A moment hierarchy for spins 1 on a ring of 12 with third-neighbour bonds

All 12 sites have spin s = 1. H = Σ J Sᵢ·Sⱼ over 24 bonds:
J = 1 on the path 1–2–…–12, 1–4, 1–10, 1–12, 2–5, 2–11, 3–6, 3–12, 4–7, 5–8, 6–9, 7–10, 8–11, 9–12
It has 531,441 states and 24 site symmetries. Enclose its ground-state energy E₀.

Bounds, including those in the coupled state's steps, are rounded outwards (lower ones down, upper ones up). Gaps and percentages come from the printed bounds.

Luttinger–Tisza. The matrix J has det(x − J) = x²(x + 4)(x + 1)²(x − 1)²(x − 4)(x² − 3)². Its lowest eigenvalue is −4, so J + μ ⪰ 0 for μ = 4. Then H + ½Σ μSᵢ² is a sum of squares, and E₀ ≥ −½Σ μ s(s+1) = −½(12×4×2) ≥ −48.000. With s² instead, unentangled states have ⟨H⟩ ≥ −24.000.

Or split H into solvable pieces and their symmetry images, and add up the minima. S(A) sums the spins on the sites A:
  0.5 S₁·S(2,4,10,12) ≥ −0.5×1×(4 + 1) = −2.5 [12 images]
Pairs in several pieces get their full J: 2×0.5 = 1 on 1–2, 1–4 (and pairs equivalent by symmetry). So E₀ ≥ −12×2.5 = −30. Luttinger–Tisza's optimum would make 0.5 S₁·S(2,4,10,12) ≈ −4.0, below its minimum.

From above, couple spins of sizes a and b to c (a ⊗ b → c), step by step. In a coupled state Sᵢ acts as gᵢS(A) (projection theorem), with g = 1 at first. Joining A to B adds the energy K times the product S(A)·S(B), where K = Σ J gᵢgⱼ over the bonds between them:
  Align S(1,3,5,11) to 4: g = 1/4.
  Align S(4,6,8,10) to 4: g = 1/4.
  S(4,6,8,10) with S₇, 4 ⊗ 1 → 3: product (12 − 20 − 2)/2 = −5, K = 4×1×(1/4) = 1, energy −5; g scales by (20 − 5)/12 = 5/4 and −1/4.
  S(1,3,5,11) with S₂, 4 ⊗ 1 → 3: product (12 − 20 − 2)/2 = −5, K = 4×1×(1/4) = 1, energy −5; g scales by (20 − 5)/12 = 5/4 and −1/4.
  S(4,6,7,8,10) with S₁₂, 3 ⊗ 1 → 4: product (20 − 12 − 2)/2 = 3, K = 0, energy 0; g scales by (12 + 3)/20 = 3/4 and 1/4.
  S(1,2,3,5,11) with S(4,6,7,8,10,12), 3 ⊗ 4 → 1: product (2 − 12 − 20)/2 = −15, K = 9×1×(15/64)×(5/16) + 3×1×(1/4)×(5/16) = 915/1024, energy < −13.403; g scales by (12 − 15)/2 = −3/2 and 5/2.
  S(1…8,10,11,12) with S₉, 1 ⊗ 1 → 0: product (0 − 2 − 2)/2 = −2, K = 3×1×(75/128) + 1×(5/8) = 305/128, energy −305/64.
So E₀ ≤ −2×5 − 13.403 − 305/64 < −28.168, with S = 0.

Matrix-product states of spin 0 keeping 10, 30, 100 and 141 multiplets (1 s) certify E₀ ≤ −29.016, −29.131, −29.1349 and −29.1349. From below, minimize ⟨H⟩ over moments that obey ⟨O†O⟩ ≥ 0 for O in a growing span of operators, and two commutator conditions that any ground state meets. Quadratics are Sᵢ·Sⱼ, Sᵢ×Sⱼ and the symmetric traceless tensors SᵢᵃSⱼᵇ (also with i = j). Gaps are relative to the best trial energy, −29.1349:
  the identity and the 12 spins, which is Luttinger–Tisza with the best μ (6 moments, <0.1 s): E₀ ≥ −48.000, gap 65%
  + quadratics on the 24 bonds (64 moments, <0.1 s): E₀ ≥ −29.578, gap 1.5%
  + quadratics on 54 pairs within distance 2 (125 moments, 0.2 s): E₀ ≥ −29.230, gap 0.33%
  + quadratics on all 66 pairs (126 moments, 0.2 s): no gain at this precision
  + ⟨[H, Sᵢ·Sⱼ×Sₖ]⟩ = 0 (126 moments, 0.1 s): no gain at this precision
  + ⟨[O†, [H, O]]⟩ ≥ 0 (126 moments, 0.6 s): E₀ ≥ −29.188, gap 0.18%
  + Sᵢ(Sⱼ·Sₖ) and Sᵢ·Sⱼ×Sₖ on connected sites (1095 moments, 5 s): E₀ ≥ −29.1420, gap 0.024%
So −2.42850 ≤ E₀/12 ≤ −2.42790. Entanglement gains at least −24 + 29.1349 = 5.1349, and the enclosure's width, 0.0071, is 0.14% of that.

The quadratics gain 18.77 in reaching −29.230. That bound falls to −30.449 (6% of the gain lost) without Sᵢ·Sⱼ, falls to −35.601 (34% of the gain lost) without Sᵢ×Sⱼ and barely changes without the tensors.

Uncertified mean ⟨Sᵢ·Sⱼ⟩ in the last relaxation (trial state in brackets):
  distance 1: −1.221 (−1.220) on 12 pairs like 1–2, −1.208 (−1.208) on 12 pairs like 1–4
  distance 2: 0.966 (0.967) on 12 pairs like 1–3, 0.931 (0.931) on 12 pairs like 1–5, 0.928 (0.929) on 6 pairs like 1–7
  distance 3: −0.933 (−0.935) on 12 pairs like 1–6
The pieces' gap of 3.0% arises as the trial state's unrounded correlations give 0.5 S₁·S(2,4,10,12) ≈ −2.43 against −2.5.

With ⟨H⟩ at most the trial energy, quadratics and commutators certify that in any ground state ⟨Sᵢ·Sⱼ⟩, averaged over the 12 pairs like 1–4, is in [−1.224, −1.191], below the unentangled limit −1. Likewise S(S+1) ≤ 0.3, so the total spin is 0. As no loop is frustrated, Lieb–Mattis agrees.